The electric field gradient at Al in AlNC from density matrices under an energy cap

AlNC is linear, in the order Al–N–C along z. It has Al–N = 1.87 Å and N–C = 1.19 Å. Ĥ is the Coulomb Hamiltonian of 8 electrons (18 more are frozen) in 9 orbitals: 2π⁴ 8σ² 9σ² of Hartree–Fock (RHF) in cc-pVDZ, and the lowest 5 of the 6 virtual combinations closest to the STO-3G space. Its rounded integrals define a finite-basis problem, not the continuum one. Energies are in mEh, with totals counted from E(RHF) = −334.245 Eh. The Fock levels are 2π −486 (68% on N), 8σ −473 (90% on C), 9σ −341 (91% on Al), 3π 153 (87% on Al), 4π 336 (58% on C) and 10σ 402 (78% on Al). Percentages are uncertified weights of orbitals on atoms and, below, of vectors in excitations i → a of the RHF determinant (only the largest are listed).

ψ is the lowest of 1386 ¹A₁ states (in C₂v), and A is the electric field gradient at Al, Σq(3z² − r²)/r⁵ over all other charges q, about that nucleus (in a.u.). Operators are projected on these states. Enclose ⟨A⟩ in ψ by semidefinite programs over the 504 elements of the one- and two-electron density matrices, given the electron number N, the spin S and an upper bound U on the energy. Bounds are rounded outwards. Widths are taken from the printed bounds; other table entries, intermediate steps and diagnostics use unrounded values.

The one-electron matrix of A has the rounded eigenvalues −2.34, −0.035 (×2), −0.011, −0.009 (×2), 0.011, 1.12 (×2), and the nuclei and frozen electrons add −0.297. Filling the unrounded ones from either end with 4 pairs gives A₋ = −5.14 ≤ A ≤ A₊ = 4.19. Shell by shell, RHF gives −0.2973 (nuclei and frozen electrons) − 4×0.0120 (2π) − 2×0.0162 (8σ) − 2×0.2448 (9σ) ≈ −0.867. Every state has ⟨O†O⟩ ≥ 0 for O ~ aa (D), a†a† (Q) and a†a (G), and ⟨O†O + OO†⟩ ≥ 0 for aaa (T1) and a†aa (T2). For O ~ a†a that keep its spin and spatial symmetry, the eigenstate ψ also obeys 9 Brillouin equations ⟨[Ĥ, O]⟩ = 0 (B) and, being the lowest, stability, ⟨[O†, [Ĥ, O]]⟩ ≥ 0 (St). So ⟨A⟩ lies between the extremes of A over all density matrices that pass these tests and have ⟨Ĥ⟩ ≤ U; no gap is needed. With U = −84.87, from full CI, verified dual solutions give these intervals, whose widths are in units of 0.0993, the distance from RHF's −0.8673 to the uncertified true −0.7680:
conditions | largest block | seconds | energy ≥ | ⟨A⟩ | width
D and occupations ≤ 2 | 18 | 0.23 | −1860 | [−5.14, 4.16] | 94
DQ | 18 | 0.27 | −1075 | [−4.54, 2.75] | 73
DQG | 27 | 0.46 | −100 | [−1.16, −0.36] | 8.1
DQG + B | 27 | 0.49 | −100 | [−0.93, −0.48] | 4.5
DQG + T1 + T2 | 189 | 18 | −85.50 | [−0.85, −0.69] | 1.6
DQG + T1 + T2 + B | 189 | 18 | −85.50 | [−0.800, −0.729] | 0.72

B removes 44% of the DQG width. It cannot raise the energy bound, since the relaxed set is closed under orbital rotations. T1 and T2 take the distance from that bound to U from 15.13 to 0.63, for which a square-root law predicts a width of 0.8×√(0.63/15.13) ≈ 0.16; it is 0.16. Keeping occupations between 0 and 2, DQG + B gives [−1.00, −0.35] without D, [−0.99, −0.40] without Q and [−4.01, 2.70] without G.

On states of this N and S, with the squares O†O sorted by O's spin, the DQG certificates read, with rounded multipliers, A + 1.16 ⪰ 0.0158(U − Ĥ) + squares, whose mean in ψ includes 47% from singlet G, 27% from triplet G and 9.6% from singlet D; and −0.36 − A ⪰ 0.0128(U − Ĥ) + squares, whose mean in ψ includes 47% from singlet G, 18% from singlet D and 15% from singlet Q. DQG's extreme one-electron density matrices (uncertified) differ most in:
element | of A | at the minimum | in ψ | at the maximum
9σ–10σ | 0.729 | −0.163 | 0.030 | 0.183
9σ | −0.245 | 1.943 | 1.939 | 1.833
2π–3π | 0.111 | −0.030 | −0.018 | 0.069
8σ–10σ | 0.112 | −0.092 | −0.029 | 0.002
The minimum has |⟨[Ĥ, O]⟩| = 210 for the rotation of 9σ into 10σ, and a violated doublet T2 condition, led by a†(8σ) a(8σ) a(4π). The maximum has |⟨[Ĥ, O]⟩| = 150 for the rotation of 9σ into 10σ, and a violated doublet T2 condition, led by a†(8σ) a(8σ) a(4π).

Looser caps give these intervals, beside the extremes over genuine states under the same cap:
cap U | all ¹A₁ states (uncertified) | DQG | DQG + B | DQG + B + St
none | – | [A₋, 4.19] | [−5.05, 4.14] | [−5.03, 3.46]
0 (RHF) | [−1.90, 0.11] | [−2.00, 0.28] | [−1.36, 0.13] | [−1.36, 0.13]
−78.4 (CISD) | [−1.03, −0.53] | [−1.25, −0.28] | [−0.97, −0.42] | [−0.97, −0.42]
−84.87 (full CI) | [−0.778, −0.758] | [−1.16, −0.36] | [−0.93, −0.48] | [−0.93, −0.48]

Under the RHF cap, DQG + B gives a narrower interval than perfect knowledge of which density matrices belong to states would. The RHF value, −0.8673, is first excluded by DQG + T1 + T2, and DQG + T1 + T2 + B proves that correlation in this space raises ⟨A⟩ by 0.067 to 0.139 a.u. ⟨A⟩ is negative, as DQG is the first to prove.